Ising model on the rhombohedral lattice of chains, with J₁, J₂, J₃, J₄ and J₅

The infinite rhombohedral lattice of chains consists of the integer points (x, y, z) with x − y ≡ z mod 3, with metric R² = 10x² + 10xy + 10y² + z². Each site has a spin σ = ±1, and H = Σ J σᵢσⱼ, counting each pair once, with couplings labelled by symmetry class.

class | R² | example | pairs per site
1 | 9 | (0,0,0) to (0,0,3) | 1
2 | 11 | (0,0,0) to (1,0,1) | 3
3 | 14 | (0,0,0) to (0,1,2) | 3
4 | 26 | (0,0,0) to (1,0,4) | 3
5 | 30 | (0,0,0) to (1,1,0) | 3

Bound the ground-state energy per site, E₀, for (J₁, J₂, J₃, J₄, J₅) = (−10, 1, −5, 1, 2), (4, −2, 2, 1, −1), (5, 4, 1, 2, −1) and (−3, −3, 2, 2, −1).

With spatial averages C = ⟨σᵢσⱼ⟩, the energy per site is E = J₁C₁ + 3J₂C₂ + 3J₃C₃ + 3J₄C₄ + 3J₅C₅. An inequality that holds in every state of a small cluster can be averaged over all the cluster's symmetry images. That makes it a linear constraint on these moments in any configuration, periodic or not. Below, a, b, c, … are the values on a cluster's sites, in order, and brackets give the classes of their pairs. Each step adds a constraint that the last optimum violates, and minimizes E again. The steps were picked from a wider search, with the final certificate known.

For (−10, 1, −5, 1, 2), E = −10C₁ + 3C₂ − 15C₃ + 3C₄ + 6C₅. Term by term, E ≥ −37 at the moments (C₁, C₂, C₃, C₄, C₅) = (1, −1, 1, −1, −1).
On the triangle a (0,0,0), b (1,1,0), c (0,1,2) [ac, bc in class 3; ab in 5], ⟨(a+b−c)²⟩ = 3 − 4C₃ + 2C₅ ≥ 1, as the sum is odd, so L₁ = 1 − 2C₃ + C₅ ≥ 0. It was −2 at the last optimum; now linear programming gives E ≥ −25 at (1, −1, 1, −1, 1).
On the triangle a (0,0,0), b (1,0,1), c (0,0,3) [ac in 1; ab in 2; bc in 3], (a+b−c)² ≥ 1 gives L₂ = 1 − C₁ + C₂ − C₃ ≥ 0. It was −2; now E ≥ −19 at (1, 0, 0, −1, −1).
On (0,0,−3), (0,0,0), (1,0,1) [ab in 1; bc in 2; ac in 4], (a−b+c)² ≥ 1 gives L₃ = 1 − C₁ − C₂ + C₄ ≥ 0. It was −1; now E ≥ −16 at (1, 0, 0, 0, −1).
On (2,−1,0), (0,0,0), (1,1,0) [all pairs in class 5], (a+b+c)² ≥ 1 gives L₄ = 1 + 3C₅ ≥ 0. It was −2; now E ≥ −15 at (1, 1/3, 1/3, 1/3, −1/3).
The certificate is E + 15 = (9/2)L₁ + 6L₂ + 3L₃ + (1/2)L₄ + (1 − C₁), in which no term is negative. From above, a search of periodic cells suggests σ = −1 only where y ≡ 0, 1 mod 4 (4-site cell). Per cell 0 of 4, 4 of 12, 4 of 12, 4 of 12 and 8 of 12 pairs are antiparallel, which matches the optimum, so E₀ = −15.
Relative to the ordering energy (a uniformly random configuration’s energy minus this one’s), 15, the gap went 147%, 67%, 27%, 6.7%, 0, and dropping one constraint reopens it to 40% (L₁), 67% (L₂), 27% (L₃) or 6.7% (L₄). For general couplings the multipliers are (−3J₂ − 3J₃ − 3J₄)/2 on L₁, 3J₂ + 3J₄ on L₂, 3J₄ on L₃, (J₂ + J₃ + J₄ + 2J₅)/2 on L₄ and −J₁ − 3J₂ − 6J₄ on (1 − C₁). Varying J₅ alone, the proof holds for J₅ ≥ 3/2. Below 3/2 the structure is beaten by σ = +1 everywhere, with moments (1, 1, 1, 1, 1).

For (4, −2, 2, 1, −1), E = 4C₁ − 6C₂ + 6C₃ + 3C₄ − 3C₅. With L₁ to L₄, E ≥ −22 at (−1, 1, −1, −1, 1).
On (0,0,0), (1,0,1), (0,1,2) [ab, bc in 2; ac in 3], (a−b+c)² ≥ 1 gives L₅ = 1 − 2C₂ + C₃ ≥ 0. It was −2; now E ≥ −16 at (−1, 0, −1, −1, 1).
On the sites of L₃, (a+b+c)² ≥ 1 gives L₆ = 1 + C₁ + C₂ + C₄ ≥ 0. It was −1; now E ≥ −13 at (−1, 0, −1, 0, 1).
On the sites of L₂, (a+b+c)² ≥ 1 gives L₇ = 1 + C₁ + C₂ + C₃ ≥ 0. It was −1; now E ≥ −12 at (−1, 1/3, −1/3, −1/3, 1).
The certificate is E + 12 = 5L₅ + 3L₆ + L₇ + 3(1 − C₅). Take σ = −1 only where z ≡ 0, 1, 2 mod 6 (6-site cell). Per cell 6 of 6, 6 of 18, 12 of 18, 12 of 18 and 0 of 18 pairs are antiparallel, which matches the optimum, so E₀ = −12.
Relative to the ordering energy, 12, the gap went 83%, 33%, 8.3%, 0, and dropping one constraint reopens it to 83% (L₅), 17% (L₆) or 8.3% (L₇). The simpler choice of σ = −1 only where x + z ≡ 0 mod 2 (2-site cell) has moments (−1, 1/3, −1/3, −1/3, −1/3), so the certificate's nonzero term is 1 − C₅ = 4/3, and it lies 3·(4/3) = 4 above the lower bound.

For (5, 4, 1, 2, −1), E = 5C₁ + 12C₂ + 3C₃ + 6C₄ − 3C₅. With L₁ to L₇, E ≥ −19 at (1, −1, −1, −1, 1).
On the sites of L₅, (a+b+c)² ≥ 1 gives L₈ = 1 + 2C₂ + C₃ ≥ 0. It was −2; now E ≥ −25/2 at (1/2, −1/2, 0, −1, 1).
The certificate is E + 25/2 = (1/4)L₂ + (21/4)L₆ + (13/4)L₈ + (3/4)(1 + C₄) + 3(1 − C₅). Take σ = −1 only where z ≡ 0, 1, 3, 6 mod 8 (8-site cell). Per cell 2 of 8, 18 of 24, 12 of 24, 24 of 24 and 0 of 24 pairs are antiparallel, which matches the optimum, so E₀ = −25/2.
Relative to the ordering energy, 25/2, the gap went 52%, 0, and dropping one constraint reopens it to 4.0% (L₂), 84% (L₆) or 52% (L₈). For general couplings the multipliers are (3J₂ − J₁ − 6J₃)/4 on L₂, (3J₁ + 3J₂ − 6J₃)/4 on L₆, (3J₂ + 6J₃ − J₁)/4 on L₈, (6J₃ + 12J₄ − 3J₁ − 3J₂)/4 on (1 + C₄) and −3J₅ on (1 − C₅). Varying J₅ alone, the proof holds for J₅ ≤ 0.

For (−3, −3, 2, 2, −1), E = −3C₁ − 9C₂ + 6C₃ + 6C₄ − 3C₅. With L₁ to L₈, E ≥ −15 at (0, 0, −1, −1, 1).
On (1,0,−2), (0,0,0), (0,1,2) [ab, bc in 3; ac in 4], (a+b+c)² ≥ 1 gives L₉ = 1 + 2C₃ + C₄ ≥ 0. It was −2; now E ≥ −12 at (−1/2, 1/2, 0, −1, 1).
The certificate is E + 12 = 3L₃ + 3L₅ + (3/2)L₉ + (3/2)(1 + C₄) + 3(1 − C₅). Take σ = −1 only where z ≡ 0, 1, 2, 3 mod 8 (8-site cell). Per cell 6 of 8, 6 of 24, 12 of 24, 24 of 24 and 0 of 24 pairs are antiparallel, which matches the optimum, so E₀ = −12.
Relative to the ordering energy, 12, the gap went 25%, 0, and dropping one constraint reopens it to 38% (L₃), 25% (L₅) or 25% (L₉). As C₂ = 1/2 − (1/2)L₅ + (1/4)L₉ − (1/4)(1 + C₄), any configuration within ε of E₀ has 1/2 − (1/6)ε ≤ C₂ ≤ 1/2 + (1/6)ε.

The searches whose results were kept took 0.01 s, with candidate clusters and inequalities already listed.